Adsorbed layer on the stuffed kagome lattice, with a hard core, V₂′, ε_A and ε_B

The infinite stuffed kagome lattice consists of the integer points (x, y), of type A where x and y are both even and B elsewhere, with metric R² = x² + xy + y². Each site has an occupation n = 0 or 1, and H = Σ V nᵢnⱼ, counting each pair once, with couplings labelled by symmetry class. No two particles may form a pair of class 1 or 1′. A particle also costs ε_A on type A and ε_B on type B. The particles model adatoms on the top (A) and bridge (B) sites of a close-packed layer, ignoring any lower symmetry of the substrate.

class | R² | example | pairs per site
1 | 1 | (0,0) to (1,0), A–B | 3/2
1′ | 1 | (1,0) to (0,1), B–B | 3/2
2′ | 3 | (−1,0) to (0,1), B–B | 3/2

Bound the least energy per site E₀ at each coverage θ from 0 to close packing, for (V₂′, ε_A, ε_B) = (−1, 0, 1), (3, 0, 2) and (10, 3, 0).

With spatial averages θ = ⟨n⟩ and P = ⟨nᵢnⱼ⟩, the energy per site is E = (3/2)V₂′P₂′ + (1/4)ε_A θ_A + (3/4)ε_B θ_B. An inequality that holds in every state of a small cluster can be averaged over all the cluster's symmetry images. That makes it a linear constraint on these moments in any configuration, periodic or not. Below, a, b, c, … are the values on a cluster's sites, in order, and brackets give the classes of their pairs. Coexisting domains of two structures attain the chord between their points (θ, E). Kanamori's method proves a chord to be E₀ by writing E minus the chord as a sum of nonnegative terms. Overall θ = (θ_A + 3θ_B)/4.

For (−1, 0, 1), E = (3/4)θ_B − (3/2)P₂′. A search of periodic cells suggests these structures, with moments (θ_A, θ_B, P₂′):
I: the empty lattice; (0, 0, 0); θ = 0, E = 0
II: particles only at (0,1), (3,1), (1,2), with periods (2,2), (−2,4) (12-site √3×√3 cell); (0, 1/3, 1/3); θ = 1/4, E = −1/4
III: particles only where x − y ≡ 0 mod 3 (12-site √3×√3 cell); (1/3, 1/3, 1/3); θ = 1/3, E = −1/4

On the pair a (−1,0), b (0,1) [types BB; in class 2′], L₁ = ⟨a(1−b)⟩ = θ_B − P₂′ ≥ 0.
Chord I–II is exact, as E + θ = (3/2)L₁ + (1/4)θ_A ≥ 0.
On the equilateral triangle a (1,0), b (0,1), c (1,1) [types BBB; all pairs excluded], only one particle fits, so L₂ = 1 − 3θ_B ≥ 0.
Chord II–III is exact, as E + 1/4 = (3/2)L₁ + (1/4)L₂ ≥ 0.
On (0,0), (1,0), (0,1) [types ABB; all pairs excluded], only one particle fits, so L₃ = 1 − θ_A − 2θ_B ≥ 0.
Also 1/3 − θ = (1/12)L₂ + (1/4)L₃, so III is close-packed.

So at chemical potential μ the ground state has θ = 1/4 for −1 < μ < 0. A linear program at fixed θ also bounds E₀, starting from the range that the one-site moments leave each term alone (Fréchet's inequalities). The table gives its bound at the θ of II and III as larger clusters are admitted, and the worst gap there, relative to |E| = 1/4 of II.

θ | 1/4 | 1/3 | gap
each term alone (Fréchet) | −1/4 | −1/3 | 33%
plus L on ≤ 3 sites | −1/4 | −1/4 | 0

For (3, 0, 2), E = (3/2)θ_B + (9/2)P₂′. The candidates are:
I: θ = 0, E = 0
IV: particles on type A and vacancies on type B; (1, 0, 0); θ = 1/4, E = 0
III: θ = 1/3, E = 2

Chord I–IV is exact, as E = (3/2)θ_B + (9/2)P₂′ ≥ 0.
On the rhombus a (0,0), b (1,0), c (−1,1), d (0,1) [types ABBB; ab, ac, ad, bd, cd excluded; bc in class 2′], the integer N = a+b+c+d has ⟨N⟩ = θ_A + 3θ_B and ⟨N²⟩ = θ_A + 3θ_B + 2P₂′, so (N−1)(N−2) ≥ 0 gives L₄ = 1 − θ_A − 3θ_B + P₂′ ≥ 0.
Chord IV–III is exact, as E − (24θ − 6) = (3/2)L₃ + (9/2)L₄ ≥ 0.
So θ = 1/4 for 0 < μ < 24. At θ = 1/3 the linear program's bound, with Fréchet's inequalities always kept, drops from 2 to 1/2 without L₄. No other single L matters there.

For (10, 3, 0), E = (3/4)θ_A + 15P₂′. The candidates are:
I: θ = 0, E = 0
V: particles only at (1,0), with periods (2,0), (0,2) (4-site cell); (0, 1/3, 0); θ = 1/4, E = 0
III: θ = 1/3, E = 21/4

Chord I–V is exact, as E = (3/4)θ_A + 15P₂′ ≥ 0.
Chord V–III is exact, as E − (63θ − 63/4) = (3/4)L₂ + 15L₄ ≥ 0.
So θ = 1/4 for 0 < μ < 63. At θ = 1/3 the linear program's bound drops from 21/4 to 5 without L₂ and 1/4 without L₄. No other single L matters there.

The searches whose results were kept took under 0.01 s, with candidate clusters and inequalities already listed.